A donor near a hard surface in a strong magnetic field

A unit charge sits at the origin, and the electron is kept to 0.5 < z by a hard wall, with no image forces. In effective atomic units the nonrelativistic electron has H = ½(p + A)² − 500 − 1/r, with A = 500(−y, x, 0), so B = 1000, and the lowest Landau level is at 0. In the 3D continuum, enclose E, the lowest level with L_z = 0.

Bounds, including those on constants and percentages, are rounded outwards (lower ones down, upper ones up), as are the least and greatest depths. Gaps and percentages come from the printed numbers.

Since 1/r ≤ 1/z, one-dimensional hydrogen gives E ≥ −1/2.

The Landau level n costs 1000n. Let Vₙ(z) be the attraction's element between levels 0 and n. A unit charge at the origin has V₀ = √500·g, with ζ = √500·|z| and g = √π exp(ζ²) erfc ζ. That peaks at √(500π) ≤ 39.7, where (Vₙ/V₀)² = 1/4, 9/64 and 25/256 for n = 1, 2, 3, and falls as 1/|z| − 0.001/|z|³. On n ≥ 1, a computed matrix norm gives 1/r ≤ 1.61n√B, so the attraction uses at most 1.61/√1000 ≤ 0.051 of those levels' cost. Completing the square on them puts E between the lowest levels of the 1D wells V₀ and
  W = V₀ + Y/0.949,  Y = Σ Vₙχₙ over all n ≥ 1.
Freezing z gives χₙ = Vₙ/(1000n), and Schur's test allows the smoothed χₙ = (1000n + ½p_z²)⁻¹Vₙ, taken on the whole line. The table's Y is summed from unrounded Vₙ.
z | axial attraction | V₀ | V₁ | V₂ | frozen Y | smoothed Y
0.5 | 2.00 | 1.99 | 0.00781 | 9.1e-5 | 6.1e-8 | 6.3e-8
0.51 | 1.96 | 1.95 | 0.00737 | 8.2e-5 | 5.4e-8 | 5.6e-8
0.52 | 1.92 | 1.92 | 0.00696 | 7.5e-5 | 4.8e-8 | 5.0e-8
0.54 | 1.85 | 1.85 | 0.00622 | 6.2e-5 | 3.9e-8 | 4.0e-8
0.58 | 1.72 | 1.72 | 0.00504 | 4.4e-5 | 2.5e-8 | 2.6e-8
0.7 | 1.43 | 1.43 | 0.00288 | 1.7e-5 | 8.3e-9 | 8.4e-9
1.3 | 0.769 | 0.769 | 4.54e-4 | 8.0e-7 | 2.1e-10 | 2.1e-10

The nodes of u″ = −q²u, q² = 2(depth + ε), count the levels below ε. Take ε = −0.281 with the frozen W's greatest depth in each step, and ε = −0.211 with V₀'s least. Start from u(0.5) = 0, and carry q and u′/u unrounded.
z | greatest | q | final u′/u | least | q | final u′/u
0.5 to 0.9 | 2 | 1.85 | 2.02 | 1.1 | 1.33 | 2.26
0.9 to 1.1 | 1.11 | 1.29 | 1.19 | 0.908 | 1.18 | 1.35
1.1 to 1.3 | 0.911 | 1.12 | 0.753 | 0.767 | 1.05 | 0.884
1.3 to 1.5 | 0.771 | 0.990 | 0.481 | 0.664 | 0.952 | 0.594
1.5 to 1.7 | 0.667 | 0.879 | 0.296 | 0.586 | 0.866 | 0.395
1.7 to 1.9 | 0.589 | 0.785 | 0.162 | 0.524 | 0.791 | 0.249
1.9 to 2.2 | 0.527 | 0.701 | 0.0117 | 0.454 | 0.697 | 0.0939
2.2 to 2.4 | 0.456 | 0.592 | −0.0585 | 0.416 | 0.640 | 0.0112
2.4 to 2.7 | 0.418 | 0.523 | −0.144 | 0.369 | 0.562 | −0.0842
2.7 to 3 | 0.371 | 0.424 | −0.207 | 0.332 | 0.492 | −0.161
3 to 3.4 | 0.334 | 0.326 | −0.273 | 0.293 | 0.405 | −0.243
3.4 to 3.9 | 0.295 | 0.167 | −0.332 | 0.256 | 0.300 | −0.329
3.9 to 4.6 | 0.258 | 0.214i | −0.390 | 0.217 | 0.110 | −0.439
4.6 to 5.7 | 0.218 | 0.355i | −0.436 | 0.175 | 0.268i | −0.682
Beyond 5.7 the depths 0.176 and 0 add a node if u′/u < −0.458 and −0.650. With 0 and 1 nodes, −0.281 ≤ E ≤ −0.211.

With fine steps, and χ₁ to χ_N smoothed and used in the trial f(z)(|0⟩ + Σχₙ|n⟩):
N | lower | upper | gap/binding | seconds
0 | −0.244430 | −0.244398 | 0.013% | 0.09
1 | −0.244430 | −0.244398 | 0.013% | 0.1
Relative gaps use the electron's binding energy at the best upper bound, 0.244398. The adiabatic approximation, which keeps V₀ alone, has its level between −0.244430 and −0.244398. So the fine steps account for a gap of at most 0.014%, and that approximation misses at most 0.014% of the binding. The binding energy is overstated 2.0 times by 1/r ≤ 1/z.

The adiabatic state has ⟨V₀⟩ ≈ 0.393, ⟨z⟩ ≈ 3.1 and √⟨z²⟩ ≈ 3.42 (uncertified), and rms distance from the axis √(2/1000) ≈ 0.0447.

Varying the wall's z:
wall's z | lower | upper
1 | −0.180345 | −0.180322
0 | −0.492534 | −0.492449
−0.2 | −3.1994 | −3.1976
−0.5 | −7.1415 | −7.1389
−1 | −7.6500 | −7.6475
−2 | −7.6638 | −7.6613